The best shape of cluster for the spinless t–V model on the Lieb lattice at n = 1/3

Spinless fermions move on an infinite two-dimensional lattice with sites A, B and C in each cell. Each cell's bonds, with the far end's cell offset in brackets, are A–B, A–C, B–A(1,0), C–A(0,1). Coordination numbers are 4 for A, and 2 for B and C.

  H = Σ_bonds [−t T_ij + V n_i n_j],

with T_ij = c†_i c_j + h.c. and n_i = c†_i c_i. Here t = 1 and V = 2. There are n = 1/3 fermions per site, or 1 per cell, and e is the ground-state energy per site.

Which of these clusters of eight sites gives the highest lower bound on e? Sites are named by position, so B10 is site B of cell (1,0).
  (a) A01 B01 C01 A10 C10 A11 C11 A12
  (b) A01 B01 C01 A02 B02 C10 A11 A12
  (c) A01 B01 A10 C10 A11 B11 C11 A12
  (d) A00 B00 B01 A10 B10 C10 A11 B11
  (e) A01 B01 C01 C10 A11 B11 C11 A12
  (f) A01 B01 C01 A02 B02 C10 A11 C11
  (g) A00 B00 C00 A01 B01 C01 C10 A11
  (h) B01 B02 C10 A11 B11 C11 A12 B12
  (i) A00 B00 C00 A01 B01 A10 C10 A11

Bounds are rounded outwards (lower ones down, upper ones up). Gaps come from the printed numbers.

Averaging a ground state over the lattice's symmetries keeps its energy and gives equivalent terms equal means. The equivalent sites are B ~ C. So if a cluster operator h has the same total coefficient, for each type of term, as one cell of H − μ Σ n_i, then 3e − μ = ⟨h⟩, which is at least the lowest level λ of h over all sectors of particle number. Each bound has its own best μ, and a cluster's means refer to a mixture of the lowest states of h with the right density. A cell has four bonds, so with the sites numbered as listed, equal weights are:
cluster | bonds | shape | weight of a bond | of a site (A, B)
(a) | 12 13 26 45 56 67 78 | tree | 4/7 | 1/4, 1/2
(b) | 12 13 27 34 45 58 67 | path | 4/7 | 1/4, 1/2
(c) | 12 25 34 45 56 57 78 | tree | 4/7 | 1/4, 1/2
(d) | 12 24 37 45 46 67 78 | tree | 4/7 | 1/3, 2/5
(e) | 12 13 25 45 56 57 78 | tree | 4/7 | 1/3, 2/5
(f) | 12 13 27 34 45 67 78 | tree | 4/7 | 1/3, 2/5
(g) | 12 13 34 45 46 58 78 | tree | 4/7 | 1/3, 2/5
(h) | 14 27 34 45 46 67 78 | tree | 4/7 | 1/2, 1/3
(i) | 12 13 26 34 45 58 67 78 | 8-ring | 1/2 | 1/4, 1/2

Upper bounds come from trial states. Uncorrelated sites, filled at random, have energy 8/27. A Hartree–Fock state with about equal densities on equivalent sites gives e ≤ −0.4583. Separate strips holding 15/16 of the bonds, in matrix-product states of bond dimension 120, give e ≤ −0.4651. A gap is the distance from a lower bound to −0.4651, relative to the energy 8/27 + 0.4651 ≈ 0.7614 gained over the uncorrelated sites.

Each bound is at its best μ. N lists the particle numbers in one optimal mixture, with uncertified probabilities.
cluster | equal weights | optimized weights | gap | N | seconds
(a) | −0.7246 | −0.6253 | 21% | 2 (0.176), 3 (0.768), 4 (0.056) | 0.2
(b) | −0.7326 | −0.6957 | 30% | 2 (0.24), 3 (0.76) | 0.3
(c) | −0.6737 | −0.5386 | 9.7% | 2 (0.30), 3 (0.47), 4 (0.23) | 0.2
(d) | −0.6917 | −0.6255 | 21% | 2 (0.43), 3 (0.42), 4 (0.15) | 0.3
(e) | −0.6832 | −0.5449 | 10% | 2 (0.444), 3 (0.383), 4 (0.173) | 0.3
(f) | −0.7107 | −0.6491 | 24% | 2 (0.38), 3 (0.53), 4 (0.09) | 0.3
(g) | −0.7227 | −0.6334 | 22% | 2 (0.28), 3 (0.72) | 0.3
(h) | −0.6175 | −0.5557 | 12% | 2 (0.734), 3 (0.095), 4 (0.088), 5 (0.052), 6 (0.028), others (0.003) | 0.3
(i) | −0.6761 | −0.6761 | 28% | 2 (0.09), 3 (0.91) | <0.1

Cluster (c) is best after optimization, while with equal weights (h) is best. More bonds do not settle it: (i) has 8, against 7 in (c). Reweighting helps (e) most, by 0.1383.

The weights of (b), at μ = −0.57, round to
  h = −0.78 T_12 − 0.95 T_13 − 0.54 T_27 − 0.84 T_34 − 0.54 T_45 − 0.21 T_58 − 0.14 T_67 + 1.6 n_1 n_2 + 1.77 n_1 n_3 + 0.95 n_2 n_7 + 1.68 n_3 n_4 + 0.98 n_4 n_5 + 0.56 n_5 n_8 + 0.46 n_6 n_7 + 0.25 n_1 + 0.2 n_4 + 0.09 n_7 + 0.03 n_8 + 0.39 n_2 + 0.52 n_3 + 0.21 n_5 + 0.02 n_6.
With 0, 1, 2, … fermions the lowest levels are about 0.00, −1.13, −1.516, −1.517, −1.30, −0.46, 1.41, 4.63, 9.71. The proved minimum gives e ≥ [−1.5174 − 0.57]/3 = −0.6958. A separate certificate, not shown, has less rounded coefficients, and its own minimum over all particle numbers gives −0.6957.

The weights of (e), at μ = 0.73, round to
  h = −0.14 T_12 − 0.01 T_13 − 1.03 T_25 − 1.65(T_45 + T_56)/2 − 1.03 T_57 − 0.14 T_78 + 1.13 n_1 n_2 + 0.03 n_1 n_3 + 1.73 n_2 n_5 + 2.27(n_4 n_5 + n_5 n_6)/2 + 1.72 n_5 n_7 + 1.12 n_7 n_8 − 0.08 n_1 − 0.57 n_5 − 0.08 n_8 − 0.36 n_2 − 0.75(n_4 + n_6)/2 − 0.35 n_7.
The levels are about 0.00, −2.338, −2.365, −2.365, −2.365, −2.356, −1.48, −0.20, 5.81. The proved minimum gives e ≥ [−2.3652 + 0.73]/3 ≥ −0.5451. A separate certificate with less rounded coefficients gives −0.5449.

For (c), at μ = 0.68, h is the sum over rows of the coefficient times the average of the operators.
operators | equal share | mean at equal shares (uncertified) | optimized coefficient, rounded
T_ij, total −4:
  T_12, T_34, T_78 | 3/7 | 0.80 | −0.28
  T_25, T_45, T_57 | 3/7 | 0.37 | −2.96
  T_56 | 1/7 | 0.28 | −0.76
n_i n_j, total 8:
  n_1 n_2, n_3 n_4, n_7 n_8 | 3/7 | 0.01 | 2.72
  n_2 n_5, n_4 n_5, n_5 n_7 | 3/7 | 0.04 | 4.06
  n_5 n_6 | 1/7 | 0.00 | 1.22
n_i on A, total −0.68:
  n_1, n_3, n_8 | 3/4 | 0.54 | −0.18
  n_5 | 1/4 | 0.29 | −0.5
n_i on B and C, total −1.36:
  n_2, n_4, n_7 | 3/4 | 0.33 | −0.92
  n_6 | 1/4 | 0.07 | −0.44
The levels are about 0.00, −2.289, −2.296, −2.296, −2.294, −1.82, −0.70, 0.28, 5.96. The proved minimum gives e ≥ [−2.2965 + 0.68]/3 ≥ −0.5389. A separate certificate with less rounded coefficients gives −0.5386. Equal weights let ⟨T_12⟩ exceed ⟨T_56⟩ by 0.52, and the optimum brings both to about 0.47.

The gap 0.0735 of (c) splits among the terms of H by the difference of their uncertified means:
term | coefficient per site | mean in the bound | in the best trial state | part of the gap
T_ij | −4/3 | 0.4690 | 0.4256 | 0.058
n_i n_j | 8/3 | 0.0325 | 0.0384 | 0.016

Two shapes can share H, each adding its own λ. Pairing (c) with (a), (b), (d), (e), (f), (g), (h) or (i) gains nothing at this precision.

Result: −0.5386 ≤ e ≤ −0.4651, a gap of 9.7%. The lower bound comes from the separate certificate for cluster (c).

With V tripled, the optimized bounds become (a) −0.5381, (b) −0.6477, (c) −0.4541, (d) −0.5487, (e) −0.4735, (f) −0.5830, (g) −0.5545, (h) −0.4969 and (i) −0.6089, so the lead is unchanged.